21 particles with the Coulomb repulsion 1/r in a periodic 2D cell

21 identical classical particles lie in a periodic cell of area 21, which is a √3 : 2 rectangle. They and their images interact by v(r) = 1/r, in a uniform neutralizing background. Enclose e₀, the least value of the energy per particle e.

Bounds, including those on the frustration, are rounded outwards (lower ones down, upper ones up) after allowing for numerical error, which can move even a round value. Gaps come from the printed bounds.

The edges are 4.265, 4.924, and the wave exp(2πik·x) with indices (n₁ n₂) has k² = q/72.746, where q = 4n₁² + 3n₂². Take Ewald's split v = s + w with s = erfc(√π r)/r, and let a hat denote the Fourier transform. Then e = b + ½ Σ s(r) + ½ Σ m ŵ(k). The first sum is over a particle's partners and images, averaged over particles, and the second over k ≠ 0, with m = |Σ exp(2πik·x)|²/441. The constant is b = [−ŝ(0) − w(0)]/2 = −2. Both sums are nonnegative, so e₀ ≥ −2.0001.

A Bravais lattice fits if its reciprocal basis has integer indices with determinant ±21. The best found are:
basis | q | first three r (partners) | ½ Σ s | ½ Σ m ŵ | e, at most
(4 −1) (1 5) | 67, 79 | 0.96 (2), 1.042 (2), 1.407 (2) | 0.026003 | 0.026003 | −1.9479
(3 −3) (4 3) | 63, 91 | 0.931 (2), 1.118 (2), 1.241 (2) | 0.0272 | 0.0272 | −1.9456
(3 3) (3 −4) | 63, 84 | 0.931 (2), 1.075 (2), 1.422 (4) | 0.02823 | 0.02823 | −1.9435
(1 4) (5 −1) | 52, 103 | 0.845 (2), 1.19 (2), 1.382 (2) | 0.0432 | 0.0432 | −1.9136
The best of 304 numerical descents is lower by 0.0053. A particle's nearest partners average 0.29 at 0.93–0.94, 0.19 at 0.97, 0.57 at 0.98–0.99, 1.33 at 1.01–1.03, 0.19 at 1.05 and 1.81 at 1.07–1.12, and its verified energy gives e₀ ≤ −1.9532.

Following Delsarte and Yudin, move a function g(x) = Σ g_k cos(2πk·x)/21 from the first sum to the second. Both stay nonnegative if g lies below s summed over images and g_k ≥ −ŵ(k), and the bound rises by [g₀ − g(0)]/2. Linear programs find g, and Taylor bounds on boxes prove the inequality. Gaps are relative to the 0.0468 between b and the upper bound. Unused waves have g_k = 0, so their ½ Σ m ŵ is dropped, which is listed for the best trial on the same scale. The relaxed (dual) optimum can give an unused wave an impossible m ≤ −0.002, and the first with k² < 5.5 is named.
q up to | waves | lower bound | gap | dropped | violated | seconds
19 | 20 | −1.9956 | 91% | 49% | m(0 3) = −0.029 | 0.1
48 | 46 | −1.9820 | 62% | 48% | m(1 4) = −0.26 | 0.09
79 | 74 | −1.9737 | 44% | 10% | m(1 6) = −0.14 | 0.2
163 | 150 | −1.9595 | 13% | under 0.1% | m(6 3) = −0.15 | 0.4
244 | 216 | −1.9591 | 13% | under 0.1% | m(1 9) = −0.041 | 0.7
364 | 332 | −1.9591 | 13% | under 0.1% | m(1 11) = −0.053 | 0.3
So −1.9591 ≤ e₀ ≤ −1.9532.

Some waves of the best certificate, with m averaged over those related by symmetry (uncertified; 0 means zero within the solvers' tolerance):
indices | number | q | k | ŵ | ŵ + g_k | m, relaxed | m, trial
(0 1) | 2 | 3 | 0.203 | 3.01 | 3.05 | 0 | 8×10⁻⁷
(1 0) | 2 | 4 | 0.234 | 2.37 | 2.42 | 0 | 3×10⁻⁵
(1 1) | 4 | 7 | 0.310 | 1.41 | 1.44 | 0 | 6×10⁻⁷
(2 1) | 4 | 19 | 0.511 | 0.392 | 0.388 | 0 | 0.00097
(1 4) | 4 | 52 | 0.845 | 0.0403 | 0.0228 | 0 | 0.00043
(3 3) | 4 | 63 | 0.931 | 0.0211 | 0.00564 | 0 | 0.0013
(2 4) | 4 | 64 | 0.938 | 0.0200 | 0.00485 | 0 | 0.062
(4 0) | 2 | 64 | 0.938 | 0.0200 | 0.0019 | 0 | 0.0003
(4 1) | 4 | 67 | 0.960 | 0.0168 | 0.0011 | 0 | 0.010
(0 5) | 2 | 75 | 1.015 | 0.0108 | 0 | 0.38 | 0.38
(4 2) | 4 | 76 | 1.022 | 0.0102 | 0 | 0.32 | 0.44
(1 5) | 4 | 79 | 1.042 | 0.00863 | 0 | 0.12 | 0.090
(3 4) | 4 | 84 | 1.075 | 0.00658 | 0 | 0.15 | 0.15
(2 5) | 4 | 91 | 1.118 | 0.00452 | 0 | 0.11 | 0.017
(4 3) | 4 | 91 | 1.118 | 0.00452 | 0 | 0.44 | 0.20
(5 0) | 2 | 100 | 1.172 | 0.00281 | 0 | 0.22 | 0.054
(5 1) | 4 | 103 | 1.190 | 0.00240 | 0.00012 | 0 | 0.0016
(0 6) | 2 | 108 | 1.218 | 0.00185 | 0 | 0.21 | 0.035
(3 5) | 4 | 111 | 1.235 | 0.00159 | 0.0013 | 0 | 0.0016
(1 6) | 4 | 112 | 1.241 | 0.00151 | 0.00059 | 0 | 0.14
(4 4) | 4 | 112 | 1.241 | 0.00151 | 0.00091 | 0 | 0.0079
Over all waves, and from unrounded values, the trial's ½ Σ (ŵ + g_k) m is 55% of the gap, with 13% from (2 1), and its pairs' s − g is the rest.

The infinite triangular crystal has e = −1.96052. This cell provably frustrates it, by between 0.0014 and 0.0074 per particle.